Three quarks of masses 1, 3/2 and 15 with a Coulomb strength of 0.6

In the 3D continuum (ħ = 1), with no exchange symmetry imposed, H = p₁²/2 + p₂²/3 + p₃²/30 + Σ (rᵢⱼ − 0.6/rᵢⱼ). Bound the lowest energy E at zero total momentum.

Final and intermediate bounds are rounded outwards (lower ones down, upper ones up), with their coefficients rounded in the safe direction. Gaps come from the printed numbers.

1. Sharing the kinetic energy. Each of these momenta is conjugate to its pair's separation, and is squared using p₁ + p₂ + p₃ = 0:
k₁₂ = 0.6p₁ − 0.4p₂, k₁₂² = 0.6p₁² + 0.4p₂² − 0.24p₃²
k₁₃ = 0.8p₁ − p₃/5, k₁₃² = 0.8p₁² − 0.16p₂² + p₃²/5
k₂₃ = 3p₂/4 − p₃/4, k₂₃² = −3p₁²/16 + 3p₂²/4 + p₃²/4
The kinetic energy is at least 0.448k₁₂² + 0.354k₁₃² + 0.28k₂₃², term by term:
p₁²: 0.6·0.448 + 0.8·0.354 − (3/16)·0.28 ≤ 1/2
p₂²: 0.4·0.448 − 0.16·0.354 + (3/4)·0.28 ≤ 1/3
p₃²: −0.24·0.448 + 0.2·0.354 + (1/4)·0.28 ≤ 1/30

2. The pairs. H is at least the sum of three pair Hamiltonians, each its ak² plus its potential. If φu > 0 and Q = r(h − ε)(φu)/φ ≥ 0, then h ≥ ε, by Barta's inequality. The polynomial u is the series solution of Q = 0, cut off and rounded down.
As 0.448 ≥ 1/2.24, pair 12 is at least h/2.24, with h = −∇² − 1.344/r + 2.24r.
ε = 2.28, φ = exp(−2.8r): Q = −ru″ − (2 − 5.6r)u′ + (4.256 − 10.12r + 2.24r²)u.
Then u = 1 + 2.128r + 1.808r² + 0.7207r³ gives Q ≥ 0.005568r + 0.000688r² + 1.6448r³ − 3.2436r⁴ + 1.6143r⁵ ≥ 0, as 3.2436² ≤ 4·1.6448·1.6143.
As 0.354 ≥ 1/2.83, pair 13 is at least h/2.83, with h = −∇² − 1.698/r + 2.83r.
ε = 2.29, φ = exp(−3.1r): Q = −ru″ − (2 − 6.2r)u′ + (4.502 − 11.9r + 2.83r²)u.
Then u = 1 + 2.251r + 2.031r² + 0.8642r³ gives Q ≥ 0.004202r + 0.000662r² + 2.1661r³ − 4.5363r⁴ + 2.4456r⁵ ≥ 0, as 4.5363² ≤ 4·2.1661·2.4456.
As 0.28 ≥ 1/3.58, pair 23 is at least h/3.58, with h = −∇² − 2.148/r + 3.58r.
ε = 2.07, φ = exp(−3r): Q = −ru″ − (2 − 6r)u′ + (3.852 − 11.07r + 3.58r²)u.
Then u = 1 + 1.926r + 1.317r² gives Q ≥ 0.002952r + 3.1362r² − 7.6842r³ + 4.7148r⁴ ≥ 0, as 7.6842² ≤ 4·3.1362·4.7148.
So E ≥ 2.28/2.24 + 2.29/2.83 + 2.07/3.58 ≥ 2.405.

3. A Gaussian. Take ψ = exp(−(r₁₂² + 3r₁₃² + 4r₂₃²)/2), and read its coefficients as conductances, with Laplacian
L = [4, −1, −3; −1, 5, −4; −3, −4, 7].
With node 3 grounded, its inverse is [5, 1; 1, 4]/19.
The resistances Rᵢⱼ are 7 (12), 5 (13) and 4 (23), over 19. Each component of rᵢⱼ has the variance Rᵢⱼ/2, so ⟨r⟩ = 2√(R/π) and ⟨1/r⟩ = 2/√(πR), while ⟨pᵢ²⟩ = 3Lᵢᵢ/2. The kinetic energy is (3/4)(4 + 5/(3/2) + 7/15) = 5.85, Σ⟨1/r⟩ = 2√(19/π)·(1/√7 + 1/√5 + 1/√4) ≥ 6.5178, and Σ⟨r⟩ = 2(√7 + √5 + √4)/√(19π) ≤ 1.7815.

4. The upper bound. Stretching that state by t gives ⟨H⟩ ≤ 5.85/t² + 1.7815t − 3.9106/t. At t = 1.5, E ≤ 2.666.

Result: 2.405 ≤ E ≤ 2.666. The gap is 10.0% of the trial state's kinetic energy, 5.85/1.5² = 2.60. Exact pair levels, which guided each ε, would give 2.500, and a basis of Gaussians gives 2.556 (both uncertified).

Second case. With no exchange symmetry imposed, H = p₁²/2 + p₂²/3 + p₃²/30 + Σ (rᵢⱼ − 1/rᵢⱼ).

1. Sharing the kinetic energy. As in the last case.

2. The pairs.
As 0.448 ≥ 1/2.24, pair 12 is at least h/2.24, with h = −∇² − 2.24/r + 2.24r.
ε = 0.87, φ = exp(−2.6r): Q = −ru″ − (2 − 5.2r)u′ + (2.96 − 7.63r + 2.24r²)u.
Then u = 1 + 1.48r + 0.741r² gives Q ≥ 0.0008r + 0.8473r² − 2.339r³ + 1.659r⁴ ≥ 0, as 2.339² ≤ 4·0.8473·1.659.
As 0.354 ≥ 1/2.83, pair 13 is at least h/2.83, with h = −∇² − 2.83/r + 2.83r.
ε = 0.29, φ = exp(−3r): Q = −ru″ − (2 − 6r)u′ + (3.17 − 9.29r + 2.83r²)u.
Then u = 1 + 1.585r + 0.8740r² gives Q ≥ 0.00045r + 1.3639r² − 3.6340r³ + 2.4734r⁴ ≥ 0, as 3.6340² ≤ 4·1.3639·2.4734.
As 0.28 ≥ 1/3.58, pair 23 is at least h/3.58, with h = −∇² − 3.58/r + 3.58r.
ε = −0.79, φ = exp(−3.4r): Q = −ru″ − (2 − 6.8r)u′ + (3.22 − 10.77r + 3.58r²)u.
Then u = 1 + 1.61r + 0.893r² gives Q ≥ 0.0042r + 1.260r² − 3.854r³ + 3.196r⁴ ≥ 0, as 3.854² ≤ 4·1.260·3.196.
So E ≥ 0.87/2.24 + 0.29/2.83 − 0.79/3.58 ≥ 0.270.

3. A Gaussian. Take ψ = exp(−(2r₁₂² + 5r₁₃² + 8r₂₃²)/2), and read its coefficients as conductances, with Laplacian
L = [7, −2, −5; −2, 10, −8; −5, −8, 13].
With node 3 grounded, its inverse is [10, 2; 2, 7]/66.
The resistances Rᵢⱼ are 13 (12), 10 (13) and 7 (23), over 66. The kinetic energy is (3/4)(7 + 10/(3/2) + 13/15) = 10.9, Σ⟨1/r⟩ = 2√(66/π)·(1/√13 + 1/√10 + 1/√7) ≥ 8.9061, and Σ⟨r⟩ = 2(√13 + √10 + √7)/√(66π) ≤ 1.3075.

4. The upper bound. Stretching that state by t gives ⟨H⟩ ≤ 10.9/t² + 1.3075t − 8.9061/t. At t = 1.7, E ≤ 0.756.

Result: 0.270 ≤ E ≤ 0.756. The gap is 12.9% of the trial state's kinetic energy, 10.9/1.7² ≈ 3.77. Exact pair levels would give 0.386, and a basis of Gaussians gives 0.503 (both uncertified).